Grand potential of free fermions on the NbO net with two types of bond at T = 1

The infinite NbO net has sites A, B and C in each cell (r₁,r₂,r₃). With a bare letter meaning cell 0, the bonds of type 1 are the translates of A–B, A–B(−1,−1,0), A–C and A–C(−1,0,−1); those of type 2 are the translates of B–C(0,1,0) and B–C(0,0,−1). Spinless fermions hop with the one-particle matrix h, whose elements are −2 on type 1 and −1 on type 2, with site energies −1 measured from the chemical potential. With Boltzmann's constant 1, bound W = −1/2 − T ln 2 − Ω, where Ω is the grand potential per site.

Bounds are rounded outwards (lower ones down, upper ones up), and the gaps between them come from the printed numbers.

Over h's eigenvalues ε, Ω = ⟨ε⟩/2 − T⟨ln 2cosh(ε/2T)⟩. So W is the mean of g(x) = ln cosh((1/2)√x) over the spectrum of x = h². As a sum of T ln(1 + x/ν²) over Matsubara frequencies ν, g has derivatives of alternating sign. The absolute entries of h map the site weights (5, 4, 4) to (37, 32, 32), at most 8 times as much, so x ≤ 64.

Summing the squares in a row of hᵏ gives the diagonal of h²ᵏ.
At A, h²: 4×2² + 1² = 17; h⁴: 17² + 8×4² + 8×2² = 449; h⁶: 4×50² + 49² + 4×12² + 20×8² + 8×6² + 8×2² = 14577; h⁸: 449² + 4×184² + 4×160² + 8×90² + 24×32² + 16×24² + 6×16² + 16×8² + 8×4² + 8×2² = 540737.
At B and C, h²: 2×2² + 3×1² = 11; h⁴: 11² + 8×4² + 6×2² + 2×1² = 275; h⁶: 2×50² + 31² + 2×22² + 6×12² + 14×8² + 4×6² + 8×4² + 2×3² + 4×2² + 2×1² = 8997; h⁸: 275² + 2×184² + 4×144² + 2×136² + 4×90² + 2×80² + 2×40² + 2×34² + 14×32² + 8×24² + 22×16² + 8×12² + 12×8² + 6×4² + 4×2² + 2×1² = 340595.

For k = 0, 1, …, the moments mₖ = ⟨xᵏ⟩ begin 1, 13, 333, 10857, 407309, 16810993, 743261033, 34567895949. The means of (64 − x)xᵏ begin 51, 499, 10455, 287539, 9256783, 332642519.

A Gauss, Radau or Lobatto rule replaces the spectrum by a few weighted nodes with the same moments up to order K, fixing none, one or both ends of x's range as nodes. The others are the roots of a polynomial that is orthogonal under the weight which vanishes at those ends. The rule integrates a Hermite interpolant of g, whose remainder has one sign, so rules with a node at 0 give lower bounds and the others upper bounds.
K = 1: Lobatto gives (51/64) g(0) + (13/64) g(64), so W ≥ 0.671.
   Gauss gives g(13), so W ≤ 1.137.
K = 2: Radau gives (164/333) g(0) + (169/333) g(333/13), so W ≥ 0.935.
   Radau gives 0.9407 g(499/51) + (164/2765) g(64) ≈ 0.860 + 0.196, so W ≤ 1.056.
K = 3: Lobatto gives 0.4247 g(0) + 0.5533 g(20.95) + 0.02200 g(64) ≈ 0 + 0.888 + 0.073, so W ≥ 0.961.
   Gauss, from the roots of 41x² − 1632x + 7563, gives 0.73723 g(5.3545) + 0.2628 g(34.45) ≈ 0.4115 + 0.5898, so W ≤ 1.002.
K = 4: Radau, from the roots of 7563x² − 419909x + 4439862, gives 0.33774 g(0) + 0.52983 g(14.21) + 0.13243 g(41.31) ≈ 0 + 0.643 + 0.334, so W ≥ 0.977.
   Radau, from the roots of 71051x² − 2361861x + 8543734, gives 0.6591 g(4.131) + 0.33084 g(29.111) + 0.01010 g(64) ≈ 0.2941 + 0.6647 + 0.0334, so W ≤ 0.993.
K = 5: Lobatto, from the roots of x² − 47.20x + 412.6, gives 0.3010 g(0) + 0.5013 g(11.59) + 0.1924 g(35.61) + 0.005300 g(64) ≈ 0 + 0.5222 + 0.4412 + 0.0175, so W ≥ 0.9809.
   Gauss, from the roots of 374881x³ − 26658479x² + 452714786x − 1078101728, gives 0.55457 g(2.836) + 0.376264 g(21.8329) + 0.069165 g(46.44) ≈ 0.1770 + 0.6218 + 0.1878, so W ≤ 0.9866.

Gaps are relative to the last row's midpoint, W ≈ 0.984, and some odd K are skipped.
K | W ≥ | W ≤ | gap/W
6 | 0.9830 | 0.9854 | 0.24%
7 | 0.98354 | 0.98442 | 0.089%
8 | 0.98384 | 0.98421 | 0.038%
10 | 0.983982 | 0.984042 | 0.0061%
12 | 0.984005 | 0.984017 | 0.0012%
14 | 0.9840099 | 0.9840119 | 0.00020%
These rules and 14 exact moments took 0.3 s. The high-temperature series begins 13/8 − 111/64 + 3619/960 − 989179/92160 ≈ −7.073, with growing terms. At K = 8, knowing only x ≤ 128 gives W ≤ 0.98432, and having no ceiling W ≤ 0.98442, which multiply the gap by 1.3 and 1.6.

Now reverse the hopping's sign on the B–C(0,0,−1) bonds.
At A, h²: 4×2² + 1² = 17; h⁴: 17² + 8×4² + 8×2² = 449; h⁶: 4×50² + 49² + 4×12² + 12×8² + 8×6² + 8×2² = 14065.
At B and C, h²: 2×2² + 3×1² = 11; h⁴: 11² + 8×4² + 6×2² + 2×1² = 275; h⁶: 2×50² + 31² + 2×22² + 6×12² + 6×8² + 4×6² + 8×4² + 2×3² + 4×2² + 2×1² = 8485.
The moments become 1, 13, 333, 10345, 356109, 13093873, …, first differing at m₃. With the same K for both models, it takes K = 5 to prove that this raises Ω, by W ≤ 0.9783 against the old bound, W ≥ 0.9809.